Bounds on the charge gap of a seven-site cluster with 11 bonds in the Hubbard model

The seven sites have one orbital each, and the 11 bonds are 1–2–3–4–5, 1–4, 2–6, 2–7, 3–5, 3–6, 4–6 and 4–7. The Hamiltonian is H = −t Σ hᵢⱼ + U Σ nᵢ↑nᵢ↓, where hᵢⱼ = Σσ (c†ᵢσ cⱼσ + h.c.) hops along a bond. Here t = 1 and U = 12, so energies are in units of t.

E(N) is the lowest energy of this finite lattice model with N electrons and any spin. We bound Δ = E(8) + E(6) − 2E(7).

Bounds are rounded outwards (lower ones down, upper ones up). Differences and percentages come from the printed numbers.

The one-electron levels are −3.407, −0.853, −0.368, 0, 0.467, 1.508 and 2.653, so seven free electrons leave an open shell, with one in the orbital at 0. Site by site, the frontier orbital is (0.71, 0, 0, 0, 0, 0, −0.71) at 0.

energy | N = 6 | N = 7 | N = 8 | second difference
free electrons | −9.256 | −9.256 | −9.256 | 0.000
least interaction energy | 0 | 0 | 12 | 12
best determinant found (upper bounds) | −3.409 | −1.481 | 8.459 | 8.012
Lanczos vector (upper bounds) | −4.374 | −1.924 | 7.970 | 7.444

The Lanczos vectors have spins 0, 1/2 and 0. To prove Δ > 0, lower bounds on E(6) and E(8) must add up to more than 2×(−1.924) = −3.848. For each N we minimize ⟨H⟩ over moments for which ⟨A†B⟩ is a positive semidefinite matrix and ⟨A†(Σnᵢ − N)⟩ = 0, averaging over the symmetry (1↔7), and verify the dual solution in interval arithmetic. For N = 7 every multiplet has a member with total Sᶻ = ½, so that is fixed too. Rung 0 draws A and B from 1, cᵢσ, nᵢ, nᵢ↑nᵢ↓, cᵢ↑cᵢ↓ and the spins Sᵢ, and each later rung adds a family, all together with adjoints, spin-rotated images and i ↔ j.

rung | added | most moments | seconds | E(6) ≥ | E(7) ≥ | E(8) ≥ | Δ ≥ | Δ ≤
0 | – | 223 | 0.1 | −9.257 | −9.073 | 2.927 | −2.482 | 21.742
1 | nᵢ↓cᵢ↑ on the 7 sites | 317 | 0.2 | −5.827 | −2.943 | 6.336 | 4.357 | 9.482
2 | Sᶻᵢcⱼ↑ + S⁻ᵢcⱼ↓ on the 11 bonds | 915 | 0.9 | −4.920 | −2.173 | 7.301 | 6.229 | 7.942
3 | Sᶻᵢcₖ↑ + S⁻ᵢcₖ↓ on the 10 pairs i, k two bonds apart | 1687 | 3.0 | −4.695 | −1.992 | 7.524 | 6.677 | 7.580
4 | Sᶻᵢ(nⱼ↓ − ½)cⱼ↑ + S⁻ᵢ(nⱼ↑ − ½)cⱼ↓ on the 11 bonds | 2770 | 11 | −4.553 | −1.957 | 7.708 | 7.003 | 7.510
5 | c†ᵢσ cⱼσ′ and cᵢσ cⱼσ′ on the 11 bonds | 3247 | 18 | −4.527 | −1.953 | 7.745 | 7.066 | 7.502
6 | Sᵢ×Sⱼ on the 11 bonds | 3413 | 18 | −4.526 | −1.953 | 7.745 | 7.067 | 7.502

Rung 1 is the first to prove Δ > 0. By the last, seven electrons are favoured over both 6 and 8 for every chemical potential between −1.924 + 4.526 = 2.602 and 7.745 + 1.924 = 9.669. Rung 2 shows that the determinants' 8.012 is too high. The last brackets on the three energies are 0.152, 0.029 and 0.225 wide, which makes that on Δ 0.435 wide, or 5.8% of the trial states' |Δ|.

Rung 4 gives these bounds when it is told less about the sector.

rung 4 with | E(6) ≥ | E(7) ≥ | E(8) ≥ | Δ ≥ | Δ ≤
no condition on Sᶻ | −4.553 | −1.959 | 7.708 | 7.003 | 7.514
only ⟨Σnᵢ⟩ = N | −4.557 | −1.959 | 7.705 | 6.996 | 7.514

These are some of the last rung's uncertified moments, with the symmetry-averaged trial states' in brackets.

moment | N = 6 | N = 7 | N = 8
⟨n₁⟩ | 0.913 (0.915) | 1.001 (1.001) | 1.089 (1.067)
⟨n₂⟩ | 0.845 (0.847) | 1.000 (1.000) | 1.178 (1.158)
⟨n₃⟩ | 0.759 (0.741) | 1.001 (1.001) | 1.191 (1.244)
⟨n₄⟩ | 0.815 (0.816) | 1.004 (1.005) | 1.172 (1.131)
⟨n₅⟩ | 0.890 (0.907) | 0.997 (0.997) | 1.116 (1.113)
⟨n₆⟩ | 0.865 (0.859) | 0.995 (0.995) | 1.165 (1.222)
Σ⟨nᵢ↑nᵢ↓⟩ | 0.101 (0.101) | 0.149 (0.144) | 1.084 (1.087)

Around other electron numbers, rung 3 gives:

N | E(N) ≥ | E(N) ≤ | Δ ≥ | trial Δ | Δ ≤
3 | −6.382 | −6.321 | – | – | –
4 | −6.375 | −6.245 | 0.206 | 0.554 | 0.814
5 | −5.902 | −5.615 | 0.160 | 0.611 | 1.185
6 | −4.695 | −4.374 | 0.854 | 1.209 | 1.851
7 | −1.992 | −1.924 | 6.677 | 7.444 | 7.580
8 | 7.524 | 7.970 | 0.495 | 0.835 | 1.727
9 | 18.427 | 18.699 | 0.098 | 0.691 | 1.235
10 | 29.972 | 30.119 | 0.371 | 0.701 | 0.995
11 | 42.182 | 42.240 | – | – | –